The transverse-field Ising model on a cuboctahedron, at Γ = 0.5

With Pauli matrices on 12 sites, H = C − Γ Σ Xᵢ and C = Σ J ZᵢZⱼ over 24 bonds:
J = 1 on the path 1–2–…–12, 1–3, 1–6, 1–7, 2–8, 2–9, 3–5, 4–9, 4–10, 5–11, 6–11, 7–12, 8–12, 10–12
Bound the lowest energy E₀.

Bounds are rounded outwards (lower ones down, upper ones up), and the values g(b) are rounded down before they are summed. Errors come from the printed bounds.

C is least, −8, in 450 configurations, such as {2,5,7,10} down, which frustrates 1–3, 1–6, 3–4, 4–9, 6–11, 8–9, 8–12, 11–12. So −8 − 12×0.5 = −14 ≤ E₀ ≤ −8. Give each site half of its bonds' energy, of size at most ½Σ|J|. Xᵢ anticommutes with that, so E₀ ≥ −12×√(0.5² + 2²) ≥ −24.739. That ignores frustration. Sharing out only 0.1C, and bounding the rest by C's minimum, E₀ ≥ −0.9×8 − 12×√(0.5² + 0.2²) ≥ −13.663.

No off-diagonal element is positive, so E₀ ≥ min Hψ/ψ over configurations, for any ψ > 0 (Barta). Take ψ = r^(C/2) with r = 0.64. If flipping site i raises C by 2bᵢ, then Hψ/ψ = Σ g(bᵢ) with g(b) = −b/2 − 0.5×0.64ᵇ, which is at least −2.084 at b = 4, −1.205 at 2, −0.5 at 0, −0.221 at −2, −0.981 at −4. The worst configuration at each value of C:
C | configurations | down spins of the worst | Hψ/ψ
−8 | 450 | {2,5,7,10} | 4g(4) + 8g(0) ≥ −12.336
−4 | 960 | {2,4,5,7} | 2g(4) + 3g(2) + 4g(0) + 3g(−2) ≥ −10.446
0 | 1432 | {2,4,6} | 3g(4) + 4g(0) + 4g(−2) + g(−4) ≥ −10.117
4 | 768 | {1,2,4} | g(4) + 3g(2) + g(0) + 5g(−2) + 2g(−4) ≥ −9.266
8 | 396 | {2,4} | 2g(4) + 2g(0) + 4g(−2) + 4g(−4) ≥ −9.976
12 | 64 | {1,2} | 2g(2) + g(0) + 4g(−2) + 5g(−4) ≥ −8.699
16 | 24 | {1} | g(4) + 4g(−2) + 7g(−4) ≥ −9.835
24 | 2 | {} | 12g(−4) ≥ −11.772
So Barta's bound is E₀ ≥ −12.336.

The eigenvector certifies −11.49525 ≤ E₀ ≤ −11.49524. It has mean X ≈ 0.68, and weight ≈ 0.88 on the 450 minima of C. Optimized Barta and Rayleigh bounds, with sizes counted after symmetry, and errors from that upper end relative to the 3.49524 that it gains below −8:
  log ψ ∝ C (1 parameter): −12.331 (24%) and −11.442 (1.5%)
  + ZᵢZⱼ at distance 2 (3 parameters): −11.749 (7.3%) and −11.4865 (0.25%)
  + all ZᵢZⱼ (4 parameters): −11.710 (6.1%) and −11.4885 (0.19%)
  + any function of each bᵢ (6 parameters): −11.572 (2.2%) and −11.4938 (0.041%)
Minimizing ⟨H⟩ subject only to ⟨O†O⟩ ≥ 0 needs no enumeration. It gives −13.296 (52%; 13 moments) with O spanned by 1 and single Paulis, −12.355 (25%; 27 moments) with bond ZZ too and −11.573 (2.2%; 165 moments, 0.8 s) with all bond strings.

The two simple lower bounds at other fields, each retuned, with wC shared out among the sites and the rest bounded by C's minimum:
Γ | w | anticommutation ≥ | r | Barta ≥ | E₀ ≤
0.25 | 0.05 | −10.84 | 0.55 | −10.10 | −9.59
1 | 0.2 | −19.33 | 0.735 | −17.17 | −15.97
3 | 0.55 | −41.95 | 0.87 | −38.88 | −37.73
10 | 1 | −122.38 | 0.9537 | −121.10 | −120.57